Raising a lower bound a few operators at a time: 7 electrons in 6 orbitals of C₃⁻ as a chain with spacing 1.35 Å and an angle of 90°

C₃⁻, as a chain with spacing 1.35 Å and an angle of 90°. It lies in the yz plane. We keep 7 electrons in 6 delocalized ROHF/6-31G orbitals of the doublet, named by their main parts, and freeze the other 12. Filled in the mean field: 1 = sp(C1) + sp(C3), 2 = sp(C1) − sp(C3), 3 = πx(C1–C2–C3). Half filled: 4 = πx*(C1–C3). Empty: 5 = π*(C1–C2), 6 = px(C1) − px(C2) + px(C3).

Let a_p and b_p remove an up and a down electron from orbital p, and E_pq = a_p†a_q + b_p†b_q. Then H = Σ h_pq E_pq + ½ Σ (pq|rs) (E_pq E_rs − δ_qr E_ps) is defined by these rounded integrals, with h_pq = h_qp and (pq|rs) = (qp|rs) = (rs|pq). Any others are set to zero. That can drop small repulsion integrals. With that and the rounding, this H is only a model of the active space. Energies are in millihartree.
h11 = −2288, h22 = −2280, h33 = −2186, h44 = −2073, h55 = −2096, h66 = −1805, h15 = −39, h25 = −74, h36 = −157
(11|11) = 412, (11|22) = 419, (11|33) = 325, (11|44) = 373, (11|55) = 379, (11|66) = 333, (22|22) = 426, (22|33) = 324, (22|44) = 377, (22|55) = 381, (22|66) = 331, (33|33) = 405, (33|44) = 365, (33|55) = 371, (33|66) = 421, (44|44) = 403, (44|55) = 381, (44|66) = 364, (55|55) = 555, (55|66) = 386, (66|66) = 469
(12|12) = 213, (13|13) = 21, (14|14) = 40, (15|15) = 41, (16|16) = 27, (23|23) = 19, (24|24) = 49, (25|25) = 41, (26|26) = 24, (34|34) = 94, (35|35) = 10, (36|36) = 99, (45|45) = 14, (46|46) = 80, (56|56) = 13
(11|15) = 4, (11|25) = 10, (11|36) = 54, (22|15) = 6, (22|25) = 13, (22|36) = 59, (33|15) = 5, (33|25) = 9, (33|36) = −35, (44|15) = 2, (44|25) = 11, (44|36) = 49, (55|12) = 136, (55|15) = −5, (55|25) = 6, (55|34) = 87, (55|36) = 17, (55|46) = 82, (66|15) = 5, (66|25) = 7, (66|36) = −66
(12|15) = −13, (12|25) = −7, (12|34) = 113, (12|46) = 111, (13|16) = 21, (13|24) = 31, (13|45) = 2, (14|23) = 27, (14|26) = 30, (14|35) = 2, (14|45) = −4, (15|25) = 39, (15|34) = −9, (15|36) = 2, (15|46) = −6, (16|24) = 35, (16|45) = 3, (16|56) = −2, (23|26) = 21, (23|35) = 2, (23|45) = −2, (23|56) = 2, (24|45) = 3, (24|56) = −2, (25|34) = −7, (25|36) = 8, (25|46) = −5, (26|35) = 2, (26|45) = −3, (26|56) = 2, (34|46) = 83, (35|45) = 8, (35|56) = 4, (45|56) = 9

E₀ is the lowest energy of this finite-basis H for 7 electrons with total spin 1/2. ⟨H⟩ is linear in the moments γ_pq = ⟨E_pq⟩ and Γ(pq|rs) = ⟨E_pq E_rs⟩ − δ_qr γ_ps, the spin-free one- and two-electron reduced density matrices (RDMs). As H is real, we can take the state to be real, with γ_pq = γ_qp and Γ(pq|rs) = Γ(rs|pq) = Γ(qp|sr). Minimizing ⟨H⟩ over all values of the moments that meet a chosen set of necessary conditions is a semidefinite program, and gives a lower bound (the variational 2-RDM method, or bootstrap).

Our operators are the excitations E_pq, the triplet excitations M_pq = √6 b_p†a_q, the singlet pairs S_pq = b_q a_p + b_p a_q, the triplet pairs T_pq = √6 a_q a_p, the hole pairs S† and T†, and c_p = √2 a_p and c†. The square roots only clear fractions. Averaging a state over all directions of its spin leaves γ and Γ unchanged, so we always do so, for trial states too. Then γ and Γ determine the averages of our operators' products. Normal ordering gives
⟨S_pq†S_rs⟩ = Γ(pr|qs) + Γ(ps|qr)
⟨T_pq†T_rs⟩ = Γ(pr|qs) − Γ(ps|qr)
For holes, add 2δ_pq w_rs + 2δ_rs w_pq − δ_ps w_rq − δ_rq w_ps to each Γ(pq|rs), where w = δ − γ.

The N-representability conditions that we impose are:
- Sum rules, two for the number of electrons and one for the total spin: Σ γ_pp = 7, Σ_r Γ(pq|rr) = 6γ_pq and Σ Γ(pq|qp) = −12.
- Box bounds: 0 ≤ γ_pp ≤ 2, 0 ≤ Γ(pp|qq) ≤ 4, and any other γ is within ±1 and Γ within ±2.
- ⟨A†A⟩ ≥ 0 for each single operator A above.
- The square O†O has ⟨O†O⟩ ≥ 0 for every real combination O of the operators in a chosen basis, so that their moment matrix ⟨A†B⟩ is positive semidefinite. It has a block for each type of operator, and the constant 1 counts as type E. Complete blocks give the P (S, T), Q (S†, T†) and G (E, M) conditions.

This H is small enough to diagonalize, so we do that first. To make a trial state, we take the main kets of the exact lowest state, and optimize and round their amplitudes. This trial state, which we don't normalize, gives an upper bound. In its kets, pq creates the singlet pair a_p†b_q† + a_q†b_p†, pp creates a_p†b_p†, and a lone p creates a_p†.
ψ = 100|11 22 33 4⟩ + 17|11 22 46 3⟩ − 13|11 22 66 4⟩ + 8|11 22 36 4⟩ − 6|11 33 55 4⟩ + 6|12 33 55 4⟩ − 5|22 33 55 4⟩ − 3|12 33 44 6⟩ − 2|11 33 66 4⟩ − 2|22 33 66 4⟩ + |11 34 55 6⟩ − |12 34 55 6⟩ − |12 55 66 4⟩ + |22 34 55 6⟩
Its energy is U ≈ −8570.829, and its correlation energy, counted from its first ket, is 46. The orbitals hold 1.99, 1.98, 1.93, 1.00, 0.03 and 0.08 electrons, each rounded separately. By the gap we mean U minus the lower bound, and by a gain or loss a rise or fall of the lower bound. We also solve with complete blocks beforehand, and use that bound and E₀ to judge our progress and decide when to stop.

We start from 73 operators, and add 4 by a quick search that, after each solve, takes the candidate with the highest estimated gain per operator. That gives this basis:
Complete blocks: E, M
Block S†: S22†, S33†, S44†, S55†
The bound is then −8608.0.

At each step we look for single operators or small groups that would rule out the current minimizer, and shortlist them, mainly by cheap estimates that use ψ. We try each candidate by solving again, and keep the one that raises the bound most per operator. Those that we show or work through are picked afterwards: the winner, and a sample that favours large gains and violations. Choices are made before rounding, and ties or very near ties are broken arbitrarily. Gains, losses and computed bounds follow from the rounded gaps, so a very small gain or loss shows as zero. Moments, matrix entries, weights and other diagnostics are each rounded from unrounded values, so they can disagree in the last digits, or show as zero when small. Numbers are computed in floating point unless they are called proved. Proved bounds are rounded outwards, and the windows between them come from the printed numbers, as do percentages. By the minimizer we mean the optimal moments, taken near their analytic centre if they aren't unique.

The dual solution is a certificate: it writes ⟨H⟩ as the bound plus nonnegative terms, such as weighted squares. A term's slack is its value in ψ, so the slacks add up to the gap and show where the bound, or ψ, falls short. In a tight certificate, an operator's square can therefore have a large weight only if the operator nearly annihilates ψ. A certificate's split into squares isn't unique, so squares that we quote in different places can come from different splits. If a square averages to −v at the minimizer, forcing it up to zero should raise the bound by about kv²/2, where k is its stiffness. A new operator often gains more than that, since it allows other squares too. One extra solve gives the stiffness of every square: 1/k = gᵀ(∇²Φ)⁻¹g, where g is the gradient of that average with respect to the independent moments, and Φ = −μ Σ log det is the interior-point solver's barrier, summed over the blocks and scalar inequalities, at the central path's point with μ = gap/200.

Step 1. The gap is 37.2. We try 14 candidates, and show 8.
(a) The minimizer has Γ(33|44) = 1.71 (1.93 in ψ) and Γ(16|24) = −0.16 (−0.03 in ψ; coefficient 70 in ⟨H⟩, counting every term with this moment). For A = S12†, B = S34† and C = S46†,
⟨A†A⟩ = 2 − γ11 − γ22 + Γ(11|22) + Γ(12|21) = 0.02
⟨A†B⟩ = Γ(13|24) + Γ(14|23) = −0.06, ⟨B†B⟩ = 2 − γ33 − γ44 + Γ(33|44) + Γ(34|43) = 0.06
⟨A†C⟩ = Γ(14|26) + Γ(16|24) = −0.31, ⟨B†C⟩ = −γ36 + Γ(34|46) + Γ(36|44) = −0.25, ⟨C†C⟩ = 2 − γ44 − γ66 + Γ(44|66) + Γ(46|64) = 1.13
So O = A + 0.8B + 0.4C has ⟨O†O⟩ = −0.26, against 0.033 in ψ.
Adding S12†, S34† and S46† would give the enlarged matrix the lowest eigenvalue −0.25, whose eigenvector's square has stiffness 170, which suggests a gain of 5.3. They gain 7.5, and separately they gain 0.3, 0.0 and 0.1.
(b) The minimizer has Γ(34|34) = −0.09 (0.00 in ψ; coefficient 94 in ⟨H⟩) and Γ(14|14) = −0.09 (0.00 in ψ; coefficient 40 in ⟨H⟩). For A = S11†, B = S33†, C = S44† and D = S66†,
⟨A†A⟩ = 4 − 4γ11 + 2Γ(11|11) = 0.07
⟨A†B⟩ = 2Γ(13|13) = 0.04, ⟨B†B⟩ = 4 − 4γ33 + 2Γ(33|33) = 0.18
⟨A†C⟩ = 2Γ(14|14) = −0.18, ⟨B†C⟩ = 2Γ(34|34) = −0.19, ⟨C†C⟩ = 4 − 4γ44 + 2Γ(44|44) = 0.33
⟨A†D⟩ = 2Γ(16|16) = −0.30, ⟨B†D⟩ = 2Γ(36|36) = −0.68, ⟨C†D⟩ = 2Γ(46|46) = −0.11, ⟨D†D⟩ = 4 − 4γ66 + 2Γ(66|66) = 3.79
So O = A + B + 0.9C + 0.3D has ⟨O†O⟩ = −0.38, against 0.10 in ψ.
Adding S11† and S66† would give eigenvalue −0.20 and stiffness 63, so we expect 1.3. They gain 3.0, and separately they gain 0.5 and 2.0.
Gains from other candidates: S12, S44 and S55 → 0.8; S12 and S55 → 0.6; S44 and S55 → 0.3; S12† → 0.3; S15† → 0.1; S66† → 2.0.
We keep S12†, S34† and S46†. To see why S34† and S46† go together, note that S34†|11 22 46 3⟩ = −S46†|11 22 33 4⟩ and S34†|11 22 36 4⟩ = −S46†|11 22 33 4⟩. In ψ, |11 22 46 3⟩, |11 22 36 4⟩ and |11 22 33 4⟩ have amplitudes 17, 8 and 100, so they cancel in S34† + 0.25 S46†. Its square averages to 0.0042 in ψ, against 0.075 for S34† alone. The new certificate has S46† in the square of S12† + 0.49 S34† + 0.21 S46† + 0.13 S22† + …, with weight 66, and its cross terms with S46† supply 28 of the coefficient 60 of Γ(14|26) in ⟨H⟩.

Step 2. The gap is 29.74. We try 14 candidates, and show 9.
Slack in each block or other part of the certificate, leaving out any that rounds to zero: box bounds 0.2, single operators 0.4, E 13.6, M 13.4, S† 2.1.
(a) The minimizer has Γ(45|45) = −0.15 (0.00 in ψ; coefficient 14 in ⟨H⟩), Γ(44|44) = 0.00 and Γ(55|55) = 0. For O = S44 + S55,
⟨O†O⟩ = 2Γ(44|44) + 2Γ(55|55) + 4Γ(45|45) = 0.00 + 0.00 − 0.60 = −0.60, against 0.060 in ψ.
Adding S44 and S55 would give eigenvalue −0.29 and stiffness 11, so we expect 0.46. They gain 0.44. The new minimizer satisfies this square mainly by moving Γ(45|45) from −0.15 to 0.00.
(b) The minimizer has γ55 = 0.14 (0.03 in ψ). For A = T25† and B = T15†,
⟨A†A⟩ = 6 − 3γ22 − 3γ55 + Γ(22|55) − Γ(25|52) = 0.003
⟨A†B⟩ = −3γ12 + Γ(12|55) − Γ(15|52) = −0.016, ⟨B†B⟩ = 6 − 3γ11 − 3γ55 + Γ(11|55) − Γ(15|51) = 0.005
So O = A + 0.9B has ⟨O†O⟩ = −0.022, against 0.013 in ψ.
Adding T15† and T25† would give eigenvalue −0.013 and stiffness 520, so we expect 0.04. They gain 0.10.
(c) The minimizer has Γ(14|14) = −0.17 (0.00 in ψ; coefficient 40 in ⟨H⟩), γ11 = 1.960, γ44 = 0.93 and Γ(11|11) = 1.94. For O = S11† + 0.7 S44†,
⟨O†O⟩ = [4 − 4γ11 + 2Γ(11|11)] + 0.49[4 − 4γ44 + 2Γ(44|44)] + 2.8Γ(14|14) = 0.04 + 0.14 − 0.48 = −0.30, against 0.012 in ψ.
Adding S11† would give eigenvalue −0.32 and stiffness 85, so we expect 4.4. It gains 7.22.
Gains from other candidates: S11, S44 and S55 → 1.18; S11 and S55 → 0.61; S44, S55 and S66 → 1.16; S15† → 0.03; S25† → 0.03; S66† → 4.67.
We keep S11†, which puts a singlet pair into sp(C1) + sp(C3). Since S11† puts an electron into the nearly full sp(C1) + sp(C3), it nearly annihilates ψ, and its square averages to only 0.012 there. The new certificate has S11† in the square of S22† + 0.92 S11† + 0.56 S12† + 0.31 S44† + …, with weight 34, and its cross terms with S11† supply 39 of the coefficient 40 of Γ(14|14) in ⟨H⟩.

Step 3. The gap is 22.52. We try 14 candidates, and show 9.
(a) The minimizer has γ66 = 0.089 (0.076 in ψ) and γ12 = −0.021 (−0.013 in ψ; coefficient 0 in ⟨H⟩). For A = T16† and B = T26†,
⟨A†A⟩ = 6 − 3γ11 − 3γ66 + Γ(11|66) − Γ(16|61) = 0
⟨A†B⟩ = −3γ12 + Γ(12|66) − Γ(16|62) = 0.010, ⟨B†B⟩ = 6 − 3γ22 − 3γ66 + Γ(22|66) − Γ(26|62) = 0.004
So O = A − 0.8B has ⟨O†O⟩ = −0.013, against 0.0050 in ψ.
Adding T16† and T26† would give eigenvalue −0.0078 and stiffness 670, so we expect 0.02. They gain 0.10.
(b) The minimizer has Γ(45|45) = −0.11 (0.00 in ψ; coefficient 14 in ⟨H⟩), Γ(44|44) = 0 and Γ(55|55) = 0. For O = S44 + S55,
⟨O†O⟩ = 2Γ(44|44) + 2Γ(55|55) + 4Γ(45|45) = 0.00 + 0.00 − 0.44 = −0.44, against 0.060 in ψ.
Adding S44 and S55 would give eigenvalue −0.22 and stiffness 10, so we expect 0.24. They gain 0.24. The new minimizer satisfies this square mainly by moving Γ(45|45) from −0.11 to 0.
(c) The minimizer has Γ(34|34) = −0.089 (0.00 in ψ; coefficient 94 in ⟨H⟩), γ33 = 1.921, γ44 = 0.941, γ66 = 0.09, Γ(33|33) = 1.915, Γ(36|36) = −0.33, Γ(46|46) = −0.11 and Γ(66|66) = 0.08. For O = S33† + 0.7 S44† + 0.2 S66†,
⟨O†O⟩ = [4 − 4γ33 + 2Γ(33|33)] + 0.49[4 − 4γ44 + 2Γ(44|44)] + 0.04[4 − 4γ66 + 2Γ(66|66)] + 2.8Γ(34|34) + 0.8Γ(36|36) + 0.56Γ(46|46) = 0.146 + 0.116 + 0.152 − 0.249 − 0.264 − 0.062 = −0.161, against 0.019 in ψ.
Adding S66† would give eigenvalue −0.20 and stiffness 300, so we expect 6.0. It gains 7.37.
Gains from other candidates: S11 and S55 → 0.18; S12 and S55 → 0.36; S22 and S55 → 0.18; S33, S44 and S66 → 1.83; S44, S55 and S66 → 1.27; S36† → 1.07.
We keep S66†. Note that S33†|11 22 66 4⟩ = S66†|11 22 33 4⟩. These kets have amplitudes −13 and 100 in ψ, so they cancel in S33† + 0.13 S66†. Its square averages to 0.00042 in ψ, against 0.063 for S33† alone. The new certificate has S66† in the square of S22† + 0.97 S11† + 0.57 S33† + 0.17 S66† + …, with weight 31, and its cross terms with S66† supply 21 of the coefficient 24 of Γ(26|26) in ⟨H⟩.

Step 4. The gap is 15.15. We try 14 candidates, and show 6.
Slack by part: box bounds 0.2, single operators 0.5, E 6.7, M 6.4, S† 1.4.
The off-diagonal moments that lower the minimizer's energy most, relative to ψ, are Γ(46|46) = −0.08 (0.00 in ψ; coefficient 80 in ⟨H⟩), Γ(22|36) = −0.07 (−0.01 in ψ; coefficient 118 in ⟨H⟩) and Γ(36|36) = −0.30 (−0.24 in ψ; coefficient 99 in ⟨H⟩).
The minimizer has Γ(45|45) = −0.12 (0.00 in ψ; coefficient 14 in ⟨H⟩), Γ(44|44) = 0.00 and Γ(55|55) = 0. For O = S44 + S55,
⟨O†O⟩ = 2Γ(44|44) + 2Γ(55|55) + 4Γ(45|45) = 0.00 + 0.00 − 0.48 = −0.48, against 0.060 in ψ.
Adding S44 and S55 would give eigenvalue −0.23 and stiffness 10, so we expect 0.26. They gain 0.25.
Other candidates:
add | lowest eigenvector of the enlarged matrix | eigenvalue −v | eigenvector's square in ψ | k | kv²/2 | gain
S11, S55 | S55 + 0.06 S11 | −0.015 | 0.044 | 740 | 0.08 | 0.13
S22, S55 | S55 + 0.06 S22 | −0.015 | 0.039 | 730 | 0.08 | 0.14
S44, S55, S66 | 0.7 S44 + 0.6 S55 + 0.3 S66 | −0.29 | 0.035 | 12 | 0.50 | 0.73
S44, S66 | 0.8 S44 + 0.5 S66 | −0.10 | 0.025 | 70 | 0.35 | 0.40
S36† | 0.7 S36† + 0.5 S11† + 0.4 S22† + 0.2 S12† + … | −0.043 | 0.0009 | 690 | 0.64 | 0.87
We keep S36†. Since S36† puts an electron into the nearly full πx(C1–C2–C3), it nearly annihilates ψ, and its square averages to only 0.0005 there. The new certificate has S36† in the square of S36† − 0.64 S33† + 0.39 S11† + 0.36 S22† + …, with weight 26, and its cross terms with S36† supply 40 of the coefficient 42 of Γ(13|16) in ⟨H⟩.

Step 5. The gap is 14.28. We try 26 candidates, and show 5.
Terms with most slack, taking at most one from each block: the square of M36 − 0.74 M33 − 0.19 M44 − 0.13 M63 + … with weight 36 has 2.2; the square of E34 + 0.93 E46 + 0.85 E21 + 0.83 E12 + … with weight 99 has 1.9.
Gains from some candidates: S33, S44, S55 and S66 → 1.22; S44 and S55 → 0.17; S44, S55 and S66 → 0.73; S15† and S25† → 0.21; T14†, T16†, T24† and T26† → 0.12.
A larger group can help where its members can't. So when progress is slow, we may also add many of a block's operators at once, and repeatedly drop those that the certificate needs least. Of the groups along the way that are small enough for one step (never over 14) and keep over 15% of the gain that the pruning starts with, we take the one that gains most per operator. Blocks that are hardly violated or lack fewer than four operators are left out. A dash means that the operators added gain too little to be worth pruning, or that pruning left no such group.
block | lowest eigenvalue if complete | missing operators | gain from all | group left by pruning | its gain | per operator
S | −0.32 | 21 | 3.25 | S11, S12, S22, S33, S36, S44, S55, S66 | 2.76 | 0.35
S† | −0.015 | 11 | 0.72 | – | – | –
T | −0.0071 | 15 | 0.01 | – | – | –
T† | −0.010 | 15 | 0.39 | – | – | –
We keep S11, S12, S22, S33, S36, S44, S55 and S66.

Step 6. The gap is 11.52. We try 13 candidates, and show 9.
(a) The minimizer has γ55 = 0.08 (0.03 in ψ) and Γ(12|55) = −0.049 (−0.026 in ψ; coefficient 272 in ⟨H⟩). For A = S15† and B = S25†,
⟨A†A⟩ = 2 − γ11 − γ55 + Γ(11|55) + Γ(15|51) = 0
⟨A†B⟩ = −γ12 + Γ(12|55) + Γ(15|52) = −0.010, ⟨B†B⟩ = 2 − γ22 − γ55 + Γ(22|55) + Γ(25|52) = 0
So O = A + B has ⟨O†O⟩ = −0.020, against 0.0048 in ψ.
Adding S15† and S25† would give eigenvalue −0.019 and stiffness 250, so we expect 0.05. They gain 0.51, and separately they gain 0.03 and 0.09.
(b) The minimizer has Γ(45|65) = −0.015 (0.003 in ψ; coefficient 18 in ⟨H⟩) and Γ(16|24) = −0.09 (−0.03 in ψ; coefficient 70 in ⟨H⟩). For A = S46, B = S55, C = S34 and D = S12,
⟨A†A⟩ = Γ(44|66) + Γ(46|64) = 0.099
⟨A†B⟩ = 2Γ(45|65) = −0.031, ⟨B†B⟩ = 2Γ(55|55) = 0.074
⟨A†C⟩ = Γ(34|46) + Γ(36|44) = −0.279, ⟨B†C⟩ = 2Γ(35|45) = −0.041, ⟨C†C⟩ = Γ(33|44) + Γ(34|43) = 0.98
⟨A†D⟩ = Γ(14|26) + Γ(16|24) = −0.106, ⟨B†D⟩ = 2Γ(15|25) = −0.26, ⟨C†D⟩ = Γ(13|24) + Γ(14|23) = 0.03, ⟨D†D⟩ = Γ(11|22) + Γ(12|21) = 1.97
So O = A + 0.8B + 0.3C + 0.2D has ⟨O†O⟩ = −0.045, against 0.034 in ψ.
Adding S34 and S46 would give eigenvalue −0.050 and stiffness 200, so we expect 0.25. They gain 0.41, and separately they gain 0.01 and 0.21.
Gains from other candidates: S25 → 0.02; S46 → 0.21; S15† → 0.03; T14† and T24† → 0.00; T14†, T24† and T26† → 0.01; T14†, T24† and T35† → 0.00; T15† and T25† → 0.00.
We keep S15† and S25†. The new certificate has S15† in the square of S15† + 0.92 S25† + 0.2 S12† − 0.08 S36† + …, with weight 34, and its cross terms with S15† supply 63 of the coefficient 272 of Γ(12|55) in ⟨H⟩.

Step 7. The gap is 11.01. We try 12 candidates, and show 8.
Slack by part: single operators 0.2, E 6.5, M 2.6, S 0.4, S† 1.3.
Off the diagonal, the energy is lowered most by Γ(22|36) = −0.06 (−0.01 in ψ; coefficient 118 in ⟨H⟩), Γ(12|55) = −0.044 (−0.026 in ψ; coefficient 272 in ⟨H⟩) and Γ(36|36) = −0.29 (−0.24 in ψ; coefficient 99 in ⟨H⟩).
add | eigenvector | −v | in ψ | k | kv²/2 | gain
S25 | 0.7 S55 + 0.5 S66 + 0.4 S44 + 0.1 S25 + … | −0.00078 | 0.0090 | 2000 | <0.01 | 0.01
S34, S46 | 0.7 S55 + 0.6 S46 + 0.2 S66 + 0.2 S34 + … | −0.038 | 0.0068 | 220 | 0.16 | 0.32
S46 | 0.8 S55 + 0.3 S46 + 0.3 S66 + 0.2 S44 + … | −0.013 | 0.016 | 760 | 0.06 | 0.19
S14†, S23† | S14† + 0.3 S23† | −0.0010 | 0.0060 | 2400 | <0.01 | 0.00
S14†, S23†, S26† | 0.8 S14† + 0.5 S26† + 0.4 S23† | −0.0082 | 0.0068 | 770 | 0.03 | 0.02
S14†, S26† | 0.9 S14† + 0.5 S26† | −0.0048 | 0.0077 | 1800 | 0.02 | 0.02
S14†, S26†, S35† | 0.9 S14† + 0.4 S26† + 0.2 S35† | −0.0063 | 0.0092 | 1700 | 0.03 | 0.04
S14†, S35† | S14† + 0.2 S35† | −0.0021 | 0.0092 | 3000 | 0.01 | 0.02
We keep S46.

With 17 operators added, the bound is −8581.65 and the gap is 10.82. We stop here, because little is left to gain in this way.

To judge what completing one block would gain, we can add up kv²/2 over the negative eigenvectors that it would have at the last minimizer:
block | lowest eigenvalue | Σ kv²/2 | gain
S | −0.022 | 0.09 | 0.20
S† | −0.012 | 0.08 | 0.68
T | 0.027 | 0 | 0.00
T† | −0.010 | 0.12 | 0.36
Completing every block, which gives all of P, Q and G, would leave a gap of 9.53. Adding the T1 and T2 conditions as well, ⟨O†O + OO†⟩ ≥ 0 for every cubic O, would leave 2.142.

To see which of the first 6 choices still matter, we take each out of the final basis in turn:
operators | gain when added | loss if removed now
S12†, S34†, S46† | 7.5 | 17.80
S11† | 7.22 | 8.40
S66† | 7.37 | 3.96
S36† | 0.87 | 1.33
S11, S12, S22, S33, S36, S44, S55, S66 | 2.76 | 3.25
S15†, S25† | 0.51 | 0.49

The sum-of-squares certificate for the conditions that we chose, rounded to rational numbers and verified in exact arithmetic, proves E₀ ≥ −8581.66. These are some of its main squares:
weight | operator | slack
155 | S12† + 0.3 S34† + 0.17 S46† + 0.08 S55† + … | 0.3
101 | E34 + 0.98 E46 + 0.84 E21 + 0.83 E12 + … | 1.8
80 | E36 − 0.8 E66 − 0.8 E33 + 1.52 + … | 1.0
65 | M36 − 0.28 M33 − 0.23 M11 − 0.19 M66 + … | 1.2
40 | S11† + 0.89 S22† + 0.32 S33† + 0.27 S44† + … | 0.5
28 | S55 + 0.19 S66 + 0.16 S46 + 0.14 S12 + … | 0.2
Note that S12†|12 33 55 4⟩ = −S55†|11 22 33 4⟩. These kets have amplitudes 6 and 100 in ψ, so they cancel in S12† + 0.06 S55†. Its square averages to 0.0036 in ψ, against 0.018 for S12† alone.

With the trial state, we have proved −8581.66 ≤ E₀ ≤ −8570.82, a window of 10.84, or 24% of ψ's correlation energy. Our earlier diagonalization gave E₀ ≈ −8572.19, so the lower bound is off by 9.47 and the upper by 1.37.